Barta's rule for hard-core bosons on a bow tie

The bonds ⟨ij⟩ are 1–2, 1–3, 2–3, 3–4, 3–5, 4–5. N bosons, at most one to a site, have H = Σ [V nᵢnⱼ + t(bᵢ†bⱼ + bⱼ†bᵢ)]. Does Barta's rule, that E₀ ≥ min Hψ/ψ for positive ψ, apply to the lowest level E₀ of the sector named? Enclose that level.
  (a) N = 2; t = 1 on 1–2, 4–5 and 2 elsewhere; V = 2 on 1–2, 4–5 and −1 elsewhere; even under the site swap (1 2)(4 5) and even under the site swap (1 4)(2 5)
  (b) N = 2; t = 3; V = 2; even under the site swap (1 2)(4 5) and even under the site swap (1 4)(2 5)
  (c) N = 2; t = 1; V = 1; even under the site swap (1 2)(4 5) and even under the site swap (1 4)(2 5)

(a) The amplitudes (with their weights) are ψ₁ on 11000 (2), ψ₂ on 10100 (4), ψ₃ on 10010 (2), ψ₄ on 10001 (2). The weight w counts the configurations that share an amplitude, up to a sign. H is symmetric for the squared norm Σ wψ², and ⟨H⟩ = Σ wψ(Hψ)/Σ wψ². Now
  (Hψ)₁ = 2ψ₁ + 4ψ₂
  (Hψ)₂ = 2ψ₁ + 2ψ₃ + 2ψ₄
  (Hψ)₃ = 4ψ₂ + 2ψ₄
  (Hψ)₄ = 4ψ₂ + 2ψ₃
The rule needs every off-diagonal element of H to be negative or zero. Around ψ₃ → ψ₂ → ψ₄ → ψ₃ the elements are 4, 2, 2. An odd number are positive, and changing the signs of amplitudes keeps the elements' product. So they cannot all be made negative, and the rule does not apply.

For an upper bound, ψ = (−2, 3, −2, −2) has Hψ = (8, −12, 8, 8) and ⟨H⟩ = (−32 − 144 − 32 − 32)/(8 + 36 + 8 + 8) = −4. Yet (1, 1, 1, 1) goes to (6, 6, 6, 6), from which the rule would give the false E₀ ≥ 6.

Making every off-diagonal element negative can only lower E₀, as replacing ψ by |ψ| shows, and then the rule holds. That matrix maps (5, 9, 10, 10) to (−26, −50, −56, −56), so E₀ ≥ −28/5 = −5.6. Completing squares keeps the signs:
  ⟨ψ|H + 4|ψ⟩ = (4/3)(3ψ₁ + 2ψ₂)² + 2(2ψ₂ + 2ψ₃ + ψ₄)² + (2/3)(2ψ₂ + 3ψ₄)² ≥ 0,
so E₀ ≥ −4. The bounds meet, so E₀ = −4.

(b) Now
  (Hψ)₁ = 2ψ₁ + 6ψ₂
  (Hψ)₂ = 3ψ₁ + 5ψ₂ + 3ψ₃ + 3ψ₄
  (Hψ)₃ = 6ψ₂ + 6ψ₄
  (Hψ)₄ = 6ψ₂ + 6ψ₃
Around ψ₃ → ψ₂ → ψ₄ → ψ₃ the elements are 6, 3, 6, so again the rule does not apply.

For an upper bound, ψ = (0, 0, 1, −1) has Hψ = (0, 0, −6, 6) and ⟨H⟩ = (−12 − 12)/(2 + 2) = −6. Yet (1, 2, 2, 2) goes to (14, 25, 24, 24), from which the rule would give the false E₀ ≥ 12.

With its off-diagonal elements made negative, H maps (2, 3, 6, 6) to (−14, −27, −54, −54), so E₀ ≥ −9. Better,
  ⟨ψ|H + 6|ψ⟩ = (4ψ₁ + 3ψ₂)² + 12(ψ₂ + ψ₃ + ψ₄)² + 23ψ₂² ≥ 0,
so E₀ ≥ −6. The bounds meet, so E₀ = −6.

(c) Now
  (Hψ)₁ = ψ₁ + 2ψ₂
  (Hψ)₂ = ψ₁ + 2ψ₂ + ψ₃ + ψ₄
  (Hψ)₃ = 2ψ₂ + 2ψ₄
  (Hψ)₄ = 2ψ₂ + 2ψ₃
Around ψ₃ → ψ₂ → ψ₄ → ψ₃ the elements are 2, 1, 2, so again the rule does not apply.

For an upper bound, ψ = (0, 0, 1, −1) has Hψ = (0, 0, −2, 2) and ⟨H⟩ = (−4 − 4)/(2 + 2) = −2. Yet (1, 2, 2, 2) goes to (5, 9, 8, 8), from which the rule would give the false E₀ ≥ 4.

With its off-diagonal elements made negative, H maps (1, 1, 2, 2) to (−1, −3, −6, −6), so E₀ ≥ −3. Better,
  ⟨ψ|H + 2|ψ⟩ = (2/3)(3ψ₁ + 2ψ₂)² + 4(ψ₂ + ψ₃ + ψ₄)² + (28/3)ψ₂² ≥ 0,
so E₀ ≥ −2. The bounds meet, so E₀ = −2.